Dicke model of 10 + 5 + 2 qubits with a direct dipole coupling

Qubits with Pauli matrices X, Y, Z form groups of N = 10, 5 and 2, and Σₛ sums over group s. They couple to an untruncated mode through q = a + a† and yₛ = ΣₛXᵢ/√Nₛ. In units of a's quantum,
H = a†a + 0.125Σ₁Zᵢ + 0.5Σ₂Zᵢ + Σ₃Zᵢ + 0.25qy₁ + 0.2qy₂ + 0.3qy₃ + 0.25y₁².
Enclose the ground energy E over all spin sectors, and ⟨q²⟩.

Bounds and percentage ranges are rounded outwards (lower ends down, upper ends up), and product states' energies are rounded up. Gaps and percentage errors come from the printed numbers.

With |A|² = A†A, a†a = |a − a†|²/4 + q²/4 − 1/2, so the commuting coordinates x = (q, y₁, y₂, y₃) have the potential xᵀKx/4, with K = [1, 0.5, 0.4, 0.6; 0.5, 1, 0, 0; 0.4, 0, 0, 0; 0.6, 0, 0, 0]. The qubits' splittings are Δ = 0.25, 1, 2. If each group were an oscillator (Holstein–Primakoff), the squared frequencies would be the eigenvalues of diag(1, 0.25, 1, 2)(K + diag(0, 0.25, 1, 2)), so z⁴ − 6.3125z³ + 9.9325z² − 4.865z + 0.575 = 0 and z ≈ 0.172, 0.602, 1.31, 4.23. The unrounded roots estimate E as (Σ√z − 4.25)/2 − 5.75 ≈ −5.67901. A product state with ⟨X⟩ = 0, 0, 0, and each mode in its best Gaussian state, gives E ≤ −5.5000. Ritz's method on 1638 permutation-symmetric states about it gives E ≤ −5.6765, a gain of C ≈ 0.177.

From below, subtract |A|²/4 for one operator A on each mode and each qubit, as if the ground state were a Gaussian in x.
For a: A = (a − a†) + 0.91q + 0.38y₁ + 0.22y₂ + 0.21y₃. Its commutator leaves (0.91 − 1)/2 = −0.045.
For a qubit of group 1: A = −icY + 0.46(X − y₁/√10) + (0.18q + 1.02y₁ − 0.03y₂ − 0.02y₃)/√10. Its own X has the weight 0.46 + (1.02 − 0.46)/10 = 0.516, so c = 0.25/0.516 ≈ 0.48450 makes the commutator supply 0.125Z. In the sum over the group, Σ(X − y/√N)² = N − y² and its cross terms cancel, so the group costs 10(c² + 0.46²)/4 ≤ 1.1159.
For a qubit of group 2: A = −icY + 1.01(X − y₂/√5) + (0.22q − 0.06y₁ + 0.98y₂ − 0.02y₃)/√5. Its own X has the weight 1.01 + (0.98 − 1.01)/5 = 1.004, so c = 1/1.004 ≈ 0.99602, and the cost is 5(c² + 1.01²)/4 ≤ 2.5152.
For a qubit of group 3: A = −icY + 1.44(X − y₃/√2) + (0.29q − 0.05y₁ − 0.02y₂ + 1.42y₃)/√2. Its own X has the weight 1.44 + (1.42 − 1.44)/2 = 1.43, so c = 2/1.43 ≈ 1.3986, and the cost is 2(c² + 1.44²)/4 ≤ 2.0149.
Let W's rows be the linear forms in x that end each A. What is left of K is
K + diag(0, 0.46², 1.01², 1.44²) − WᵀW = [0.007, −0.0017, −0.0046, 0.0051; −0.0017, 0.0207, 0.0048, 0.0104; −0.0046, 0.0048, 0.01, 0.0012; 0.0051, 0.0104, 0.0012, 0.0123].
That is positive semidefinite, with the nonzero pivots 0.0070, 0.020, 0.0063, 9.6e-4, so E ≥ −0.045 − 1.1159 − 2.5152 − 2.0149 = −5.691.

With more digits, and with parts of W left out:
restriction | lower bound | gap/C | time
no x in the mode's A (adiabatic) | −6.096 | 2.4 | 20 ms
W diagonal | −6.510 | 4.7 | 20 ms
no q in the qubits' A | −5.775 | 0.56 | 20 ms
no y in the mode's A | −5.759 | 0.47 | 20 ms
no restriction | −5.6786 | 0.012 | 20 ms
The oscillator estimate is too low by 0.23% to 1.5% of C.

Re-optimized squares give H + 0.05q² ≥ −5.6174 and H − 0.05q² ≥ −5.7535. Subtracting E ≤ −5.6765 and dividing shows 1.182 ≤ ⟨q²⟩ ≤ 1.54 in the ground state, where a's vacuum has 1.

With one thing changed, and C taken afresh in each row:
change | product state's ⟨X⟩ | its energy | oscillator estimate | E | gap/C
mode–qubit couplings × 0.25 | 0, 0, 0 | −5.5000 | −5.5998 | [−5.6002, −5.5985] | 0.017
× 0.5 | 0, 0, 0 | −5.5000 | −5.6132 | [−5.6136, −5.6119] | 0.015
× 0.75 | 0, 0, 0 | −5.5000 | −5.6378 | [−5.6380, −5.6363] | 0.012
× 1.5 | 0.652, 0.672, 0.732 | −5.810 | unstable | [−6.081, −5.985] | 0.55
× 2 | 0.976, 0.914, 0.937 | −9.550 | unstable | [−9.648, −9.572] | 3.5
each N × 4 | 0, 0, 0 | −22.75000 | −22.92901 | [−22.92888, −22.92800] | 0.0049
each N × 20 | 0, 0, 0 | −114.75000 | −114.92901 | [−114.92899, −114.92840] | 0.0033